Orientation of HBeCl in 150 kV/cm

Treat HBeCl as a rigid linear rotor with B = 16.37 GHz. A static field of 150 kV/cm acts on its dipole of 0.45 D (B3LYP/def2-TZVPPD). The coupling is 0.5034 GHz per D·kV/cm. In units of B, rounded, with constants dropped and nuclear spin ignored,

H = J² − 2.08 cos θ,

where θ is the angle between axis and field. The angular momentum J has projection M = 0 on the field. Bound the lowest energy E in this sector, and its ⟨cos θ⟩. All claims are about this model, not about experiment.

Bounds, including derived ones and the tabulated min U and max U, are rounded outwards (lower ones down, upper ones up). Slacks come from the printed numbers.

Put c = cos θ and write the state's θ dependence as f(c). Then H takes f to −(1 − c²)f″ + 2cf′ + (−2.08c)f. Dropping the derivatives gives E ≥ −2.08, from c = 1. The field-free state f = 1 has ⟨c⟩ = 0 and ⟨c²⟩ = 1/3, so E ≤ 0.0000.

For f = exp(∫W dc) the local energy is

U = −2.08c + 2cW − (1 − c²)(W′ + W²),

and Barta's inequalities put E between its least and greatest values on [−1, 1]. The least is concave in W, so finding a good polynomial W is a convex problem.

W = 0.74 gives U = −0.5476 − 0.6c + 0.5476c², with minimum −0.712 at c = 0.55.

W = 0.869 − 0.141c gives U ≈ −0.61416 − 0.09694c + 0.31228c² − 0.24506c³ + 0.01988c⁴, with minima −0.6230 at c = 0.2 and −0.6240 at c = 1.

W = 0.9055 − 0.2186c + 0.055c² gives U ≈ −0.60133 + 0.016885c + 0.016739c² − 0.151839c³ + 0.144366c⁴ − 0.024046c⁵ + 0.003025c⁶, with minima −0.60290 at c = −0.15 and −0.60286 at c = 0.78.

In the table, Ritz's upper bound uses a polynomial f of one degree more than W. Degree 25 gives E ≤ −0.59619287, which is 0.596 below the field-free state's energy. Slack is the distance from min U up to that bound, relative to 0.596. The moments are those of the dual optimum, an uncertified distribution on the lowest points of U.

degree of W | min U | slack | max U | Ritz | ⟨c⟩ | ⟨c²⟩ | time
0 | −0.72 | 21% | 0.6 | −0.562 | 0.533 | 0.284 | 30 ms
1 | −0.624 | 4.7% | 0.06 | −0.59572 | 0.503 | 0.402 | 50 ms
2 | −0.6029 | 1.1% | −0.27 | −0.5961908 | 0.495 | 0.420 | 60 ms
3 | −0.5983 | 0.35% | −0.44 | −0.59619287 | 0.493 | 0.425 | 100 ms
5 | −0.59637 | 0.030% | −0.574 | −0.59619287 | 0.492 | 0.427 | 100 ms
7 | −0.596207 | 0.0024% | −0.5938 | −0.59619287 | 0.491 | 0.427 | 200 ms
10 | −0.59619312 | 4.2×10⁻⁵% | −0.596136 | −0.59619287 | 0.491 | 0.427 | 400 ms

The state of degree 25 has ⟨c⟩ = 0.491 and ⟨c²⟩ = 0.427. Altogether −0.59619312 ≤ E ≤ −0.59619287, or about −9.760 GHz for HBeCl. Ritz's bound is at least as close as Barta's in every row. The constant W = 2.08/2 would make U flat, and the bound exact, if the cos²θ coupling were W² ≈ 1.08 in place of 0.

E is concave in the coupling x = 2.08 of cos θ, with slope −⟨cos θ⟩. Lower bounds on either side (each from its own W), with the Ritz bound at x (rounded up), therefore enclose the slope. W of degree 0 gives E ≥ −0.25 at x = 1.08 and E ≥ −1.3 at 3.08, so (−0.25 + 0.59)/1 ≤ ⟨cos θ⟩ ≤ (−0.59 + 1.3)/1, or 0.34 ≤ ⟨cos θ⟩ ≤ 0.71. W of degree 1 gives E ≥ −0.2 at x = 1.08 and E ≥ −1.18 at 3.08, so (−0.2 + 0.59)/1 ≤ ⟨cos θ⟩ ≤ (−0.59 + 1.18)/1, or 0.39 ≤ ⟨cos θ⟩ ≤ 0.59. W of degree 10 gives E ≥ −0.591286 at x = 2.07 and E ≥ −0.601114 at 2.09, so (−0.591286 + 0.596192)/0.01 ≤ ⟨cos θ⟩ ≤ (−0.596192 + 0.601114)/0.01, or 0.4906 ≤ ⟨cos θ⟩ ≤ 0.4922. The mean dipole of HBeCl along the field is between 0.22077 and 0.22149 D.

Gaps and ratios use the printed bounds unless stated. Intermediate decimals and uncertified values are each rounded from full precision. The final lower bound is the table's at degree 10.